Do 5fσ and 5gπ cross in LiHe⁴⁺?

An electron in ℝ³ has H = −½Δ − 3/r_A − 2/r_B in atomic units, with A and B fixed R apart. In ξ = (r_A+r_B)/R and η = (r_B−r_A)/R, the level 5fσ has axial angular momentum m = 0, one node in ξ and 3 nodes in η, and 5gπ has m = 1, no node in ξ and 3 nodes in η (the names are those of the united atom). Are their energies E(R) ever equal?

Bounds are rounded outwards (lower ones down, upper ones up). The column "apart by at least" and the percentage come from the printed bounds.

5fσ starts from charge 5's 5f as −1/2 − 0.007619R². 2sσ, 3pσ, 4dσ and 5fσ never cross, so at large R they end at −9/8 (n = 2 on A), −1/2 (n = 2 on B), −1/2 (n = 3 on A) and −9/32 (n = 4 on A), 5fσ with parabolic numbers n₁ = 1, n₂ = 2. There it is about −9/32 − 2/R − 4/R².
5gπ starts from charge 5's 5g as −1/2 − 0.002944R². 2pπ, 3dπ, 4fπ and 5gπ never cross, so at large R they end at −9/8 (n = 2 on A), −1/2 (n = 2 on B), −1/2 (n = 3 on A) and −9/32 (n = 4 on A), 5gπ with parabolic numbers n₁ = 0, n₂ = 2. There it is about −9/32 − 2/R − 8/R².
These series put 5fσ lower at small R and 5gπ lower at large R.

With E = −2p²/R², 2r_Ar_B(H−E) is the sum of X = −∂(ξ²−1)∂ + m²/(ξ²−1) + p²(ξ²−1) − 5Rξ on ξ > 1 and Y = −∂(1−η²)∂ + m²/(1−η²) + p²(1−η²) − Rη on |η| < 1. 5fσ pairs X's second eigenvalue α with Y's fourth β, and 5gπ the lowest with the fourth. As α + β grows with p and vanishes at the level, a level is above a trial energy exactly when its α + β > 0 there. On Laguerre and Legendre series, X and Y are diagonal plus a sum of squares. Dropping the squares beyond a cut gives exact floors under α and β, and zeroing the coefficients beyond it gives ceilings.
At R = 6 and p = 3.3, 5fσ has α ≤ −19.3 and β ≤ 18.1, so α + β ≤ −1.2; 5gπ has α ≥ −25.6 and β ≥ 25.9, so α + β ≥ 0.3. So 5fσ < −2(3.3/6)² < 5gπ.
At R = 10 and p = 5.3, 5fσ has α ≥ −28 and β ≥ 29, so α + β ≥ 1; 5gπ has α ≤ −37.3 and β ≤ 36.6, so α + β ≤ −0.7. So 5gπ < −2(5.3/10)² < 5fσ.
Hence they cross between 6 and 10. At 10, cuts at N Laguerre and L Legendre terms give:
N | L | 5gπ | 5fσ | apart by at least | time
3 | 5 | [−0.761, −0.543] | [−0.770, −0.514] | overlap | 6 ms
3 | 7 | [−0.600, −0.572] | [−0.553, −0.534] | 0.019 | 6 ms
3 | 9 | [−0.5755, −0.5747] | [−0.5402, −0.5361] | 0.0345 | 6 ms
4 | 9 | [−0.5755, −0.5747] | [−0.5375, −0.5368] | 0.0372 | 6 ms

Bisecting [6, 10], with cuts that enclose each level to 1/30 of their difference before rounding:
R | 5fσ | 5gπ | lower | N, L (each the larger of the two levels')
8 | [−0.5908, −0.5905] | [−0.5997, −0.5994] | 5gπ | 4, 9
7 | [−0.617, −0.616] | [−0.602, −0.600] | 5fσ | 4, 9
7.5 | [−0.6038, −0.6037] | [−0.6014, −0.6012] | 5fσ | 4, 10
7.8 | [−0.5961, −0.5958] | [−0.6005, −0.6004] | 5gπ | 4, 10
7.6 | [−0.601152, −0.601150] | [−0.601069, −0.601068] | 5fσ | 5, 11
7.7 | [−0.5986, −0.5985] | [−0.6009, −0.6007] | 5gπ | 4, 10
7.65 | [−0.5999, −0.5998] | [−0.6010, −0.6009] | 5gπ | 4, 10
7.62 | [−0.60064, −0.60062] | [−0.60103, −0.60102] | 5gπ | 5, 10
A crossing lies in [7.6, 7.62], a range of 0.26%. The product RE falls as R grows, by the virial theorem, so the energy there is between 7.62×(−0.60063)/7.6 ≥ −0.6023 and 7.6×(−0.60115)/7.62 ≤ −0.5995, using long cuts for 5fσ's floor at 7.62 and its ceiling at 7.6.

There, uncertified, 5fσ has kinetic energy 0.402, ⟨ξ⟩ = 1.44 and ⟨η⟩ = −0.15 in its eigenfunctions of X and Y, and 5gπ has 0.583, 1.36 and −0.08, so the slopes differ by 0.181/7.60 ≈ 0.024.

Since RE falls, on a stretch [x, y] the difference 5fσ − 5gπ is at least (y × 5fσ's floor at y − x × 5gπ's ceiling at x)/y:
on [18.9, 20], (18.9×0.418 − 20×0.391)/20 ≥ 0.00401;
on [17.5, 18.9], (17.5×0.435 − 18.9×0.398)/18.9 ≥ 0.00477;
on [15.6, 17.5], (15.6×0.464 − 17.5×0.409)/17.5 ≥ 0.00462;
on [13.3, 15.6], (13.3×0.508 − 15.6×0.429)/15.6 ≥ 0.00410;
on [11.3, 13.3], (11.3×0.549 − 13.3×0.464)/13.3 ≥ 0.00244;
on [10.1, 11.3], (10.1×0.573 − 11.3×0.505)/11.3 ≥ 0.00715;
on [10, 10.1], (10×0.574 − 10.1×0.535)/10.1 ≥ 0.0333.
That excludes a crossing from 10 to 20.